Delsarte–Yudin bounds for 97 particles on the sphere S³ with the Riesz repulsion 1/√r

N = 97 classical particles lie on the unit sphere in ℝ⁴, and r is the chord between two. The energy E sums 1/√r over all 4656 pairs, and E₀ is its minimum.

Bounds are rounded outwards (lower ones down, upper ones up). Gaps come from the printed bounds, and shares of the gap are rounded so that they add up.

With t = x·y = 1 − r²/2, a pair has f(t) = 1/(2 − 2t)^(1/4). The zonal polynomials of S³ are P₁ = t, P₂ = (4t² − 1)/3, P₃ = 2t³ − t, P₄ = (16t⁴ − 12t² + 1)/5, P₅ = (16t⁵ − 16t³ + 3t)/3, P₆ = (64t⁶ − 80t⁴ + 24t² − 1)/7, … By the addition theorem, each structure factor S_k = 1 + (2/97) Σ_pairs P_k(t) is a sum of squares. For h = Σ c_k P_k,
E = 4704.5 c₀ − 48.5 h(1) + Σ_pairs (f − h) + 48.5 Σ_(k≥1) c_k S_k,
so E₀ ≥ 4704.5 c₀ − 48.5 h(1) if h ≤ f and c₁, c₂, … ≥ 0.

Where should h touch f? The uniform moments are ⟨t^j⟩ = 0, 1/4, 0, 1/8, 0, 5/64, 0, 7/128, 0, … If S₁ to S_m vanished, a particle's 96 partners would have Σ t^j = 97⟨t^j⟩ − 1 = −1, 93/4, −1, 89/8, −1, 421/64, −1, 551/128, −1, … up to j = m. Rule m, the Gauss or Radau quadrature for these sums, puts w partners at each root t of a polynomial. As f's derivatives are nonnegative, its Hermite interpolant there is an h ≤ f. Each has c_k ≥ 0, and proves E₀ ≥ 48.5 Σ w f. The last column is the rule's own 1 + Σ w P_(m+1)(t), which no real configuration can make negative. The table skips some m, and its entries are calculated from the unrounded t and w.
m | polynomial | t (w) | f(t) | lower bound | S_(m+1)
1 | 96t + 1 | −0.010 (96) | 0.8387 | 3905 | −31
2 | (t + 1)(380t − 89) | −1 (19.03), 0.234 (76.97) | 0.7071, 0.8989 | 4008 | −34
3 | 368t² + 12t − 89 | −0.508 (47.43), 0.476 (48.57) | 0.7588, 0.9882 | 4073.4 | −18
4 | (t + 1)(534t² − 154t − 89) | −1 (6.72), −0.289 (52.9), 0.577 (36.38) | 0.7071, 0.7892, 1.043 | 4095.2 | −19
5 | 166t³ + 12t² − 79t − 2 | −0.715 (23.38), −0.025 (47.31), 0.668 (25.31) | 0.7349, 0.8357, 1.107 | 4110.2 | −11
7 | 1072t⁴ + 160t³ − 744t² − 60t + 57 | −0.817 (12.58), −0.338 (33.31), 0.257 (34.52), 0.750 (15.59) | 0.7242, 0.7818, 0.9056, 1.189 | 4120.13 | −6.8
8 | (t + 1)(1520t⁴ − 288t³ − 912t² + 108t + 57) | −1 (1.61), −0.702 (18.2), −0.209 (32.9), 0.333 (29.81), 0.768 (13.48) | 0.7071, 0.7363, 0.8019, 0.9304, 1.211 | 4121.55 | −5.5
9 | 224t⁵ + 80t⁴ − 192t³ − 48t² + 30t + 3 | −0.880 (6.87), −0.551 (21.19), −0.092 (30.03), 0.388 (25.7), 0.778 (12.21) | 0.7181, 0.7535, 0.8227, 0.9506, 1.225 | 4122.173 | −1.3
10 | (t + 1)(1728t⁵ + 400t⁴ − 1440t³ − 240t² + 216t + 15) | −1 (0.59), −0.833 (8.47), −0.507 (21.09), −0.067 (28.89), 0.396 (24.91), 0.779 (12.05) | 0.7071, 0.7226, 0.7590, 0.8275, 0.9540, 1.227 | 4122.232 | 5.2
At m = 11, the rule has a root outside (−1, 1). Rule 10 has S₁₂ = 7.7, S₁₃ = −5.0, S₁₄ = −1.3, S₁₅ = 1.6, S₁₆ = 0.82.

For an explicit h of degree 5, round the nodes to −0.7, −0.7, 0, 0, 0.7, 0.7 (doubled where h is tangent). Calculated unrounded and shown to 4 decimals, f's divided differences are
order 0: 0.7364, 0.7364, 0.8409, 0.8409, 1.1362, 1.1362
order 1: 0.1083, 0.1492, 0.2102, 0.4219, 0.9468
order 2: 0.0585, 0.0871, 0.3024, 0.7499
order 3: 0.0409, 0.1538, 0.6394
order 4: 0.0806, 0.3469
order 5: 0.1902
h = 0.7364 + 0.1083(t + 0.7) + 0.0585(t + 0.7)² + 0.0409(t + 0.7)²t + 0.0806(t + 0.7)²t² + 0.1902(t + 0.7)²t²(t − 0.7)
= 0.8409 + 0.2102t + 0.09t² + 0.0606t³ + 0.2137t⁴ + 0.1902t⁵
= 0.8901 + 0.2999 P₁ + 0.1877 P₂ + 0.1254 P₃ + 0.0668 P₄ + 0.0357 P₅.
Here f − h = (t + 0.7)²t²(t − 0.7)² f⁽⁶⁾(ξ)/720 ≥ 0, h(1) = 1.6056 and E₀ ≥ 4109.

Rule 10 violates S₁₃ ≥ 0. Linear programs go further, with h ≤ f proved in interval arithmetic.
degree | k > 10 held at S_k ≈ 0 | nearest shells t (w) with w ≥ 0.01, uncertified | lower bound | next S_k ≤ −0.002 (k ≤ 30) | seconds
13 | 13 | −0.043 (26.67), 0.401 (24.4), 0.78 (11.99) | 4122.249 | S₁₄ = −3.5 | 0.04
14 | 13, 14 | 0.01 (20.42), 0.407 (23.53), 0.78 (11.92) | 4122.266 | S₁₅ = −3.8 | 0.04
15 | 13, 14, 15 | 0.154 (13.02), 0.431 (20.15), 0.782 (11.65) | 4122.333 | S₁₆ = −1.4 | 0.06
16 | 13, 14, 15, 16 | 0.202 (12.48), 0.44 (18.57), 0.782 (11.6) | 4122.340 | S₁₇ = −1.5 | 0.06
30 | 13, 14, 15, 16, 17, 21, 22, 27 | 0.272 (12.54), 0.458 (15.33), 0.783 (11.49) | 4122.360 | – | 0.1

The best of 1000 numerical descents has, numerically, 50 kinds of site, with t from −0.964 to 0.831. Its verified energy gives 4122.360 ≤ E₀ ≤ 4122.610. Random positions average 4187.17, so the correlation energy (the amount that the upper bound saves) is 64.56. Relative to the correlation energy, the gap is 337% at degree 1, 178% at 2, 76% at 3, 42% at 4, 19% at 5, 3.8% at 7, 1.6% at 8, 0.68% at 9, 0.59% at 10, 0.56% at 13, 0.53% at 14, 0.43% at 15, 0.42% at 16 and 0.39% at 30.

Of the remaining gap of 0.250, Σ (f − h) supplies 53.7% (all shares are uncertified, and from unrounded values). Here the trial's pairs are assigned to the relaxed optimum's nearest shell in t, for the first 7 of 10:
r | partners, relaxed | partners, trial | share of gap
0.659 | 11.5 | 11.92 | 49.0%
1.042 | 15.3 | 15.88 | 2.1%
1.206 | 12.5 | 11.65 | 0.1%
1.392 | 4.59 | 5.77 | under 0.1%
1.476 | 17.7 | 16.29 | under 0.1%
1.599 | 8.38 | 7.75 | under 0.1%
1.686 | 3.37 | 5.4 | under 0.1%
The S_k supply 46.3%, with 22.3% from those that the next table leaves out. Forbidding P_k at degree 30 adds the last column to the relative gap. A 0 means zero within the solvers' tolerance.
k | c_k | relaxed S_k | trial S_k | share of gap | loss
1 | 0.312 | 0 | 2.8×10⁻⁹ | under 0.1% | 961%
2 | 0.213 | 0 | 1.7×10⁻⁵ | 0.1% | 286%
8 | 0.0113 | 0 | 0.027 | 6.0% | 3.0%
9 | 0.00404 | 0 | 0.13 | 10.3% | 0.86%
10 | 0 | 0.82 | 1.4 | 0% | 0
11 | 0 | 5.7 | 4.9 | 0% | 0
12 | 0 | 2.3 | 1.7 | 0% | 0
13 | 0.00129 | 0 | 0.30 | 7.6% | 0.16%

No slack term can exceed the gap, so a ground state has every r ≥ 0.26 (by interval bounds on the last f − h; the trial's least is 0.582) and S₁ ≤ 0.250/(48.5c₁) ≤ 0.017, or |Σx| ≤ 1.3.